Masses 1, 2 and 10 with charges 2, 2 and 1 in a 2D trap, at coupling 0.2

In the 2D continuum (ħ = 1), with no exchange symmetry imposed,
H = p₁²/2 + p₂²/4 + p₃²/20 + r₁² + r₂² + r₃²/2 + 0.8/r₁₂ + 0.4/r₁₃ + 0.4/r₂₃.
Bound the lowest energy E.

Final and intermediate bounds are rounded outwards (lower ones down, upper ones up), with their coefficients rounded in the safe direction. Gaps come from the printed bounds.

1. No repulsion. Dropping the positive repulsion leaves independent oscillators, so E ≥ (√2 + 1 + √10/10) ≥ 2.730.

2. Tangents. By convexity in r², g/r ≥ 3g/(2d) − gr²/(2d³):
d = 1.3: 0.8/r₁₂ ≥ 0.9230 − 0.365r₁₂²/2
d = 1.2: 0.4/r₁₃ ≥ 0.5 − 0.232r₁₃²/2
d = 1.1: 0.4/r₂₃ ≥ 0.5454 − 0.301r₂₃²/2
The potential is then at least 1.9684 + Σ Kᵢⱼrᵢ·rⱼ/2, with K = [1.403, 0.365, 0.232; 0.365, 1.334, 0.301; 0.232, 0.301, 0.467].

3. A sum of squares. For symmetric B and the mass matrix M, Σ ‖(∇ⱼ + (Br)ⱼ)ψ‖²/(2mⱼ) ≥ 0 says that the kinetic energy plus r·BM⁻¹Br/2 is at least Σ Bᵢᵢ/mᵢ. B = [1.17, 0.18, 0.15; 0.18, 1.6, 0.27; 0.15, 0.27, 2] leaves
K − BM⁻¹B = [0.01565, 0.00635, 0.0022; 0.00635, 0.01431, 0.004; 0.0022, 0.004, 0.00805],
which is diagonally dominant, hence nonnegative. Dropping it, E ≥ 1.9684 + (1.17 + 1.6/2 + 2/10) ≥ 4.138.

4. A Gaussian trial state. In exp(−r·Cr/20), ⟨pᵢ²⟩ = Cᵢᵢ/10, and each Cartesian component has the covariance 5C⁻¹. A component of rᵢⱼ has the variance σ² = 5(C⁻¹ᵢᵢ + C⁻¹ⱼⱼ − 2C⁻¹ᵢⱼ), and ⟨1/rᵢⱼ⟩ = √(π/2)/σ. Take C = [11, 3, 2; 3, 15, 3; 2, 3, 16], whose leading minors are 11, 156, 2373, with C⁻¹ = [231, −42, −21; −42, 172, −27; −21, −27, 156]/2373.
Kinetic energy: 0.05(11 + 15/2 + 16/10) = 1.005
Trap: 5(2·231 + 2·172 + 156)/2373 ≤ 2.0270
Repulsion: √(237.3π)·(0.8/√487 + 0.4/√429 + 0.4/√382) ≤ 2.0759
So E ≤ 1.005 + 2.0270 + 2.0759 ≤ 5.108.

Result: 4.138 ≤ E ≤ 5.108. The gap is 40.8% of the trial energy's rise above step 1, 2.378.

Second case. With no exchange symmetry imposed,
H = p₁²/2 + p₂²/4 + p₃²/20 + r₁² + r₂² + r₃²/2 + 2/r₁₂ + 1/r₁₃ + 1/r₂₃.

1. No repulsion. As in the last case.

2. Tangents. By convexity in r², g/r ≥ 3g/(2d) − gr²/(2d³):
d = 1.5: 2/r₁₂ ≥ 2 − 0.593r₁₂²/2
d = 1.5: 1/r₁₃ ≥ 1 − 0.297r₁₃²/2
d = 1.4: 1/r₂₃ ≥ 1.0714 − 0.365r₂₃²/2
The potential is then at least 4.0714 + Σ Kᵢⱼrᵢ·rⱼ/2, with K = [1.11, 0.593, 0.297; 0.593, 1.042, 0.365; 0.297, 0.365, 0.338].

3. A sum of squares. B = [1.01, 0.35, 0.2; 0.35, 1.34, 0.36; 0.2, 0.36, 1.47] leaves
K − BM⁻¹B = [0.02465, −0.0022, 0.0026; −0.0022, 0.00874, 0.00088; 0.0026, 0.00088, 0.01711],
which is diagonally dominant, hence nonnegative. Dropping it, E ≥ 4.0714 + (1.01 + 1.34/2 + 1.47/10) ≥ 5.898.

4. A Gaussian trial state. Take C = [9, 4, 3; 4, 12, 4; 3, 4, 11], whose leading minors are 9, 92, 856, with C⁻¹ = [116, −32, −20; −32, 90, −24; −20, −24, 92]/856.
Kinetic energy: 0.05(9 + 12/2 + 11/10) = 0.805
Trap: 5(2·116 + 2·90 + 92)/856 ≤ 2.9440
Repulsion: √(85.6π)·(2/√270 + 1/√248 + 1/√230) ≤ 4.1187
So E ≤ 0.805 + 2.9440 + 4.1187 ≤ 7.868.

Result: 5.898 ≤ E ≤ 7.868. The gap is 38.3% of the trial energy's rise above step 1, 5.138.

Third case. With no exchange symmetry imposed,
H = p₁²/2 + p₂²/4 + p₃²/20 + r₁² + r₂² + r₃²/2 + 4/r₁₂ + 2/r₁₃ + 2/r₂₃.

1. No repulsion. As in the last case.

2. Tangents. By convexity in r², g/r ≥ 3g/(2d) − gr²/(2d³):
d = 1.803: 4/r₁₂ ≥ 3.3277 − 0.683r₁₂²/2
d = 1.8: 2/r₁₃ ≥ 1.6666 − 0.343r₁₃²/2
d = 1.75: 2/r₂₃ ≥ 1.7142 − 0.374r₂₃²/2
The potential is then at least 6.7085 + Σ Kᵢⱼrᵢ·rⱼ/2, with K = [0.974, 0.683, 0.343; 0.683, 0.943, 0.374; 0.343, 0.374, 0.283].

3. A sum of squares. B = [0.93, 0.44, 0.25; 0.44, 1.21, 0.36; 0.25, 0.36, 1.24] leaves
K − BM⁻¹B = [0.00605, −0.0014, 0.0003; −0.0014, 0.00439, 0.00156; 0.0003, 0.00156, 0.00194],
which is diagonally dominant, hence nonnegative. Dropping it, E ≥ 6.7085 + (0.93 + 1.21/2 + 1.24/10) ≥ 8.367.

4. A Gaussian trial state. Take C = [8, 5, 3; 5, 10, 3; 3, 3, 11], whose leading minors are 8, 55, 533, with C⁻¹ = [101, −46, −15; −46, 79, −9; −15, −9, 55]/533.
Kinetic energy: 0.05(8 + 10/2 + 11/10) = 0.705
Trap: 5(2·101 + 2·79 + 55)/533 ≤ 3.8931
Repulsion: √(53.3π)·(4/√272 + 2/√186 + 2/√152) ≤ 7.1353
So E ≤ 0.705 + 3.8931 + 7.1353 ≤ 11.734.

Result: 8.367 ≤ E ≤ 11.734. The gap is 37.4% of the trial energy's rise above step 1, 9.004.